Bottom of the lowest band, from local energies, in a body-centred cubic lattice with space group I4̄3d

A particle in the infinite continuum has H = −∇² + V, where

V = −5 C₁
C₁ = cos 2x sin y cos z + cyclic

Lengths are in units of a/2π and energies of (2πħ/a)²/2m, for a cube of side a. Reciprocal vectors G = (h, j, l) have integer entries with h + j + l even, and |G|² = h² + j² + l². Bound the least energy E₀, which is measured from V's mean. “+ cyclic” adds the two images, under x → y → z → x, of all the terms before it in its sum.

Bounds are rounded outwards (lower ones down, upper ones up). Percentages come from the printed numbers.

Term by term V ≥ −(5×3) = −15, and subdividing the cell proves V ≥ v = −7.08. To improve on E₀ ≥ −7.08, write H = (∇ + ∇S)†·(∇ + ∇S) + ε, with S real and periodic. Here ε = V + ∇²S − |∇S|² is the local energy of exp(−S). The first term is nonnegative and annihilates exp(−S), so min ε ≤ E₀ ≤ max ε (Barta).

Build S from C₁. Each symmetrized wave C below has −∇²C = tC, so its coefficient in ∇Cᵢ·∇Cⱼ is that in CᵢCⱼ times (tᵢ + tⱼ − t)/2.

wave | t | size at most
C₁ | 6 | 3
C₂ = sin 2x cos y sin z + cyclic | 6 | 3
C₃ = cos(2x + 2y) + cos(2x − 2y) + cyclic | 8 | 6
C₄ = sin 3x sin 2y cos z − cos 3x sin y sin 2z + cyclic | 14 | 6
C₅ = cos 4x + cos 4y + cos 4z | 16 | 3
C₆ = cos 4x cos 2y − cos 4x cos 2z + cyclic | 20 | 6
C₇ = cos 3x sin 3y sin 2z + cyclic | 22 | 3
C₈ = cos 4x cos 2y cos 2z + cyclic | 24 | 3

C₁² = 3/8 − (1/4) C₂ − (1/16) C₃ + (1/4) C₄ + (1/8) C₅ − (1/8) C₆ + (1/4) C₇ − (1/8) C₈, so |∇C₁|² = 9/4 − (3/4) C₂ − (1/8) C₃ − (1/4) C₄ − (1/4) C₅ + (1/2) C₆ − (5/4) C₇ + (3/4) C₈

For S = s₁C₁, ε has mean −2.25 s₁², and its terms include C₁ times −5 − 6 s₁.

The coefficient −5/6 would make ∇²S cancel V. Tuned for a term-by-term estimate, S = −0.55 C₁ gives
ε = −0.680625 − 1.7 C₁ + 0.226875 C₂ + 0.0378125 C₃ + 0.075625 C₄ + 0.075625 C₅ − 0.15125 C₆ + 0.378125 C₇ − 0.226875 C₈.
The waves add up to at most 9.411 in size, so E₀ ≥ −10.10, which is no better than v.

Tuned for the true minimum, S = −0.57 C₁ gives
ε = −0.731025 − 1.58 C₁ + 0.243675 C₂ + 0.0406125 C₃ + 0.081225 C₄ + 0.081225 C₅ − 0.16245 C₆ + 0.406125 C₇ − 0.243675 C₈.
Subdivision proves −2.55 ≤ ε ≤ 2.3 everywhere.

Since min ε is concave in S, it can be maximized numerically, and then proved by subdivision. The listed waves join S in order of their terms' sizes in the last ε above. The shortfall is measured from the upper end of −1.419 ≤ E₀ ≤ −1.418, which Ritz's method and a Schur complement give in 630 fully symmetric functions (the ground state is positive, so it has that symmetry).

waves in S | rounded coefficient of C₁ | E₀ ≥ | relative shortfall | time
C₁ | −0.57 | −2.55 | 80% | 0.5 s
+ C₆, C₇ | −0.70 | −2.13 | 50% | 0.5 s
+ C₂, C₄, C₈ | −0.71 | −1.81 | 28% | 0.5 s
+ C₃, C₅ | −0.71 | −1.69 | 19% | 0.5 s

Add one wave to C₁ and optimize again, for six of the seven others. C₂ with a rounded coefficient of 0.087 gives E₀ ≥ −2.32 (removing 20% of the shortfall), C₃ with 0.021 gives −2.39 (14%), C₄ with −0.036 gives −2.42 (11%), C₆ with −0.012 gives −2.39 (14%), C₇ with 0.017 gives −2.36 (17%) and C₈ with −0.012 gives −2.41 (12%).

Second-order perturbation theory gives −5²×(3/8)/6 ≈ −1.563, which is provably too low, by about 10% of |E₀|.